Building the Kantorovich potential of four electrons on 12 sites of a square lattice

A finite lattice model has four electrons, at most one per site. The sites are A (1,0), B (2,0), C (1,1), D (2,1), E (3,1), F (0,2), G (1,2), H (2,2), J (3,2), K (4,2), L (1,3), M (2,3):

    A B
    C D E
  F G H J K
    L M

The Coulomb pair energy 60/r is rounded to w = 60, 42, 30, 27, 21, 20, 19, 17, 15 at squared distances r² = 1, 2, 4, 5, 8, 9, 10, 13, 16. The mean occupations are ρ = A 0.8, B 0.7, C 0.5, D 0.4, E 0.3, F 0.3, G 0.3, H 0.2, J 0.2, K 0.1, L 0.1, M 0.1. A plan is a mixture of configurations (lists of occupied sites) with these means, and V is the least mean repulsion of any plan. No quantum state with these occupations has less.

The pair energies are
   B  C  D  E  F  G  H  J  K  L  M
A 60 60 42 27 27 30 27 21 17 20 19
B    42 60 42 21 27 30 27 21 19 20
C       60 30 42 60 42 27 19 30 27
D          60 27 42 60 42 27 27 30
E             19 27 42 60 42 21 27
F                60 30 20 15 42 27
G                   60 30 20 60 42
H                      60 30 42 60
J                         60 27 42
K                            19 27
L                               60

Given any potential u on the sites, call a configuration's repulsion minus its sum of u its net energy. If c is the lowest of the 495 net energies, averaging gives V ≥ c + Σ u_i ρ_i. Start from the Hartree potential Σ_{j≠i} w_ij ρ_j, rounded: u = A 129, B 137, C 162, D 173, E 133, F 110, G 146, H 152, J 124, K 94, L 114, M 113. The lowest are ADGJ, BCJL, with c = 207 − 129 − 173 − 146 − 124 = −365, so V ≥ −365 + 553.3 = 188.3.

If every lowest configuration has at most k electrons in a set S, but ρ(S) > k, raising u on S by δ gains δ(ρ(S) − k), until a fuller configuration ties. Each step scans many sets for an S with a large gain. It lists the configurations that are lowest, then one that ties with them soonest and its present net energy.
1. S = AB has ρ = 1.5 but gets 1 from ADGJ, BCJL. ABGJ has 2 there, at 195 − 129 − 137 − 146 − 124 = −341, so δ = 24. Now u = (153, 161, 162, 173, 133, 110, 146, 152, 124, 94, 114, 113), c = −389, V ≥ 200.3.
2. S = ABCD has ρ = 2.4 but gets 2 from ABGJ, ADGJ, BCJL. ABDL has 3 there, at 228 − 153 − 161 − 173 − 114 = −373, so δ = 16. Now u = (169, 177, 178, 189, 133, 110, 146, 152, 124, 94, 114, 113), c = −421, V ≥ 206.7.
3. S = ACF has ρ = 1.6 but gets 1 from ABDL, ABGJ, ADGJ, BCJL. ABCH has 2 there, at 261 − 169 − 177 − 178 − 152 = −415, so δ = 6. Now u = (175, 177, 184, 189, 133, 116, 146, 152, 124, 94, 114, 113), c = −427, V ≥ 210.3.
4. S = ACEFG has ρ = 2.2 but gets at most 2 from ABCH, ABDL, ABGJ, ADGJ, BCJL. ABEG has 3 there, at 213 − 175 − 177 − 133 − 146 = −418, so δ = 9. Now u = (184, 177, 193, 189, 142, 125, 155, 152, 124, 94, 114, 113), c = −445, V ≥ 212.1.
5. S = BCDEFJKM has ρ = 2.6 but gets 2 from ABCH, ABEG, ABGJ, ACEL, ADGJ. ADFJ has 3 there, at 179 − 184 − 189 − 125 − 124 = −443, so δ = 2. Now u = (184, 179, 195, 191, 144, 127, 155, 152, 126, 96, 114, 115), c = −449, V ≥ 213.3.
6. S = BDKLM has ρ = 1.4 but gets 1 from ABCH, ABEG, ABGJ, ACEL, ADFJ, ADGJ, BCEF. ABDG has 2 there, at 261 − 184 − 179 − 191 − 155 = −448, so δ = 1. Now u = (184, 180, 195, 192, 144, 127, 155, 152, 126, 97, 115, 116), c = −450, V ≥ 213.7.
7. S = ABFKLM has ρ = 2.1 but gets at most 2 from ABCH, ABDG, ABEG, ABGJ, ACEL, ADFJ, ADGJ, ADGK, BCEF, BCEL. ABFH has 3 there, at 195 − 184 − 180 − 127 − 152 = −448, so δ = 2. Now u = (186, 182, 195, 192, 144, 129, 155, 152, 126, 99, 117, 118), c = −454, V ≥ 213.9.
8. S = M has ρ = 0.1 but gets none from ABCH, ABDG, ABEG, ABFH, ABGJ, ACEL, ADFJ, ADGK, BCEF, BCEL. ABCM has 1 there, at 228 − 186 − 182 − 195 − 118 = −453, so δ = 1. Now u = (186, 182, 195, 192, 144, 129, 155, 152, 126, 99, 117, 119), c = −454, V ≥ 214.

The lowest configurations can now be mixed into ρ, and such a plan attains the bound:
probability | configuration | repulsion | sum of u
0.2 | ABCH | 60 + 60 + 27 + 42 + 30 + 42 = 261 | 715
0.2 | ADFJ | 42 + 27 + 21 + 27 + 42 + 20 = 179 | 633
0.1 | ABCM | 60 + 60 + 19 + 42 + 20 + 27 = 228 | 682
0.1 | ABDG | 60 + 42 + 30 + 60 + 27 + 42 = 261 | 715
0.1 | ABEG | 60 + 27 + 30 + 42 + 27 + 27 = 213 | 667
0.1 | ADGK | 42 + 30 + 17 + 42 + 27 + 20 = 178 | 632
0.1 | BCEF | 42 + 42 + 21 + 30 + 42 + 19 = 196 | 650
0.1 | BCEL | 42 + 42 + 19 + 30 + 30 + 21 = 184 | 638
Hence V = 0.2·261 + 0.2·179 + 0.1·228 + 0.1·261 + 0.1·213 + 0.1·178 + 0.1·196 + 0.1·184 = 214, which is 63.06 below the mean field, Σ_{i<j} w_ij ρ_i ρ_j = 277.06. Relative to that 63.06, the gap was 41% initially, 12% after step 2, 3.0% after step 4, 0.48% after step 6 and 0.16% after step 7.